Ising model on the square-kagome lattice, with J₁, J₂, J₃ and J₅

The infinite square-kagome lattice has sites (−1,−1), (1,−1), (−1,1), (1,1) of type A and (3,0), (0,3) of type B, repeated with periods (6,0) and (0,6), with metric R² = x² + y². Each site has a spin σ = ±1, and H = Σ J σᵢσⱼ, counting each pair once, with couplings labelled by symmetry class.

class | R² | example | pairs per site
1 | 4 | (−1,1) to (1,1), A–A | 2/3
2 | 5 | (1,1) to (3,0), A–B | 4/3
3 | 8 | (−1,−1) to (1,1), A–A | 1/3
5 | 17 | (1,1) to (−3,0), A–B | 4/3

Bound the ground-state energy per site, E₀, for (J₁, J₂, J₃, J₅) = (6, −6, −1, 1), (3, 3, −1, −1), (6, 4, 4, −1), (3, 3, 1, 1) and (3, −1, −1, 1).

With spatial averages C = ⟨σᵢσⱼ⟩, the energy per site is E = (2/3)J₁C₁ + (4/3)J₂C₂ + (1/3)J₃C₃ + (4/3)J₅C₅. An inequality that holds in every state of a small cluster can be averaged over all the cluster's symmetry images. That makes it a linear constraint on these moments in any configuration, periodic or not. Below, a, b, c, … are the values on a cluster's sites, in order, and brackets give the classes of their pairs. Each step adds a constraint that the last optimum violates, and minimizes E again. The steps were picked from a wider search, with the final certificate known.

For (6, −6, −1, 1), E = 4C₁ − 8C₂ − (1/3)C₃ + (4/3)C₅. Term by term, E ≥ −41/3 at the moments (C₁, C₂, C₃, C₅) = (−1, 1, 1, −1).
On the triangle a (1,−1), b (3,0), c (1,1) [ac in class 1; ab, bc in 2], ⟨(a−b+c)²⟩ = 3 + 2C₁ − 4C₂ ≥ 1, as the sum is odd, so L₁ = 1 + C₁ − 2C₂ ≥ 0. It was −2 at the last optimum; now linear programming gives E ≥ −17/3 at (−1, 0, 1, −1).
On the triangle a (−1,−1), b (3,0), c (1,1) [bc in 2; ac in 3; ab in 5], (a+b−c)² ≥ 1 gives L₂ = 1 − C₂ − C₃ + C₅ ≥ 0. It was −1; now E ≥ −16/3 at (−1, 0, 0, −1).
On (1,−1), (−3,0), (1,1) [ac in 1; ab, bc in 5], (a+b+c)² ≥ 1 gives L₃ = 1 + C₁ + 2C₅ ≥ 0. It was −2; now E ≥ −5 at (1, 1, −1, −1).
On (3,0), (−1,1), (1,1) [bc in 1; ac in 2; ab in 5], (a+b−c)² ≥ 1 gives L₄ = 1 − C₁ − C₂ + C₅ ≥ 0. It was −2; now E ≥ −14/3 at (0, 1/2, 0, −1/2).
The certificate is E + 14/3 = (15/4)L₁ + (1/3)L₂ + (5/12)L₃ + (1/6)L₄, in which no term is negative. From above, a search of periodic cells suggests σ = −1 only where x − y ≡ 0, 8, 9, 10 mod 12 (12-site cell). Per cell 4 of 8, 4 of 16, 2 of 4 and 12 of 16 pairs are antiparallel, which matches the optimum, so E₀ = −14/3.
Relative to the ordering energy (a uniformly random configuration’s energy minus this one’s), 14/3, the gap went 193%, 21%, 14%, 7.1%, 0, and dropping one constraint reopens it to 157% (L₁), 7.1% (L₂), 14% (L₃) or 7.1% (L₄). For general couplings the multipliers are (2J₁ − 6J₂ + J₃ − 2J₅)/12 on L₁, −J₃/3 on L₂, (2J₁ + 2J₂ + J₃ + 6J₅)/12 on L₃ and (J₃ + 2J₅ − 2J₁ − 2J₂)/6 on L₄. Varying J₂ alone, the proof holds for −17/2 ≤ J₂ ≤ −11/2. Below −17/2 the structure is beaten by σ = +1 everywhere, with moments (1, 1, 1, 1). Above −11/2 it is beaten by σ = −1 only where 2x − y ≡ 3 mod 6 (6-site cell), with moments (−1, 0, 1, 0).

For (3, 3, −1, −1), E = 2C₁ + 4C₂ − (1/3)C₃ − (4/3)C₅. With L₁ to L₄, E ≥ −23/3 at (−1, −1, 1, 1).
On the sites of L₁, (a+b+c)² ≥ 1 gives L₅ = 1 + C₁ + 2C₂ ≥ 0. It was −2; now E ≥ −11/3 at (−1, 0, 1, 1).
On the sites of L₂, (b+c−a)² ≥ 1 gives L₆ = 1 + C₂ − C₃ − C₅ ≥ 0. It was −1; now E ≥ −10/3 at (−1, 0, 0, 1).
On the sites of L₃, (a−b+c)² ≥ 1 gives L₇ = 1 + C₁ − 2C₅ ≥ 0. It was −2; now E ≥ −3 at (1, −1, −1, 1).
On the sites of L₄, (a−b+c)² ≥ 1 gives L₈ = 1 − C₁ + C₂ − C₅ ≥ 0. It was −2; now E ≥ −8/3 at (0, −1/2, 0, 1/2).
The certificate is E + 8/3 = (7/4)L₅ + (1/3)L₆ + (5/12)L₇ + (1/6)L₈. Take σ = −1 only where x − y ≡ 0, 3, 8, 10 mod 12 (12-site cell). Per cell 4 of 8, 12 of 16, 2 of 4 and 4 of 16 pairs are antiparallel, which matches the optimum, so E₀ = −8/3.
Relative to the ordering energy, 8/3, the gap went 188%, 38%, 25%, 13%, 0, and dropping one constraint reopens it to 125% (L₅), 13% (L₆), 25% (L₇) or 13% (L₈). As C₅ = 1/2 + (1/8)L₅ − (3/8)L₇ − (1/4)L₈, any configuration within ε of E₀ has 1/2 − (3/2)ε ≤ C₅ ≤ 1/2 + (1/14)ε.

For (6, 4, 4, −1), E = 4C₁ + (16/3)C₂ + (4/3)C₃ − (4/3)C₅. With L₁ to L₈, E ≥ −16/3 at (−1, 0, −1, 0).
On (1,−1), (−1,1), (1,1) [ac, bc in 1; ab in 3], (a+b+c)² ≥ 1 gives L₉ = 1 + 2C₁ + C₃ ≥ 0. It was −2; now E ≥ −14/3 at (0, −1/2, −1, 1/2).
The certificate is E + 14/3 = (8/3)L₅ + (2/3)L₇ + (1/3)L₉ + (1 + C₃). Take σ = −1 only where x + 3y ≡ 2, 3, 4 mod 12 (12-site cell). Per cell 4 of 8, 12 of 16, 4 of 4 and 4 of 16 pairs are antiparallel, which matches the optimum, so E₀ = −14/3.
Relative to the ordering energy, 14/3, the gap went 14%, 0, and dropping one constraint reopens it to 62% (L₅), 4.8% (L₇) or 14% (L₉). In this structure (3,6) and (3,0) and their periodic copies can each change at no cost, and no two share a term, so the residual entropy is at least (1/6) ln 2 per site.

For (3, 3, 1, 1), E = 2C₁ + 4C₂ + (1/3)C₃ + (4/3)C₅. With L₁ to L₉, E ≥ −11/3 at (1, −1, −1, −1).
On the sites of L₉, (a+b−c)² ≥ 1 gives L₁₀ = 1 − 2C₁ + C₃ ≥ 0. It was −2; now E ≥ −3 at (0, −1/2, −1, −1/2).
The certificate is E + 3 = (2/3)L₃ + 2L₅ + (1/3)L₁₀. Take σ = +1 on type A and σ = −1 on type B. Per cell 0 of 4, 8 of 8, 0 of 2 and 8 of 8 pairs are antiparallel, and the moments are (1, −1, 1, −1), so E₀ = −3.
Relative to the ordering energy, 3, the gap went 22%, 0, and dropping one constraint reopens it to 22% (L₃), 80% (L₅) or 22% (L₁₀).

For (3, −1, −1, 1), E = 2C₁ − (4/3)C₂ − (1/3)C₃ + (4/3)C₅. With L₁ to L₁₀, E ≥ −7/3 at (−1, 0, 1, 0).
The certificate is E + 7/3 = (2/3)L₁ + (2/3)L₃ + (2/3)(1 + C₁) + (1/3)(1 − C₃). Take σ = −1 only where 2x − y ≡ 3 mod 6 (6-site cell). Per cell 4 of 4, 4 of 8, 0 of 2 and 4 of 8 pairs are antiparallel, which matches the optimum, so E₀ = −7/3.
For general couplings the multipliers are −2J₂/3 on L₁, 2J₅/3 on L₃, (2J₁ + 2J₂ − 2J₅)/3 on (1 + C₁) and −J₃/3 on (1 − C₃). Varying J₃ alone, the proof holds for J₃ ≤ 0.

The searches whose results were kept took 0.4 s.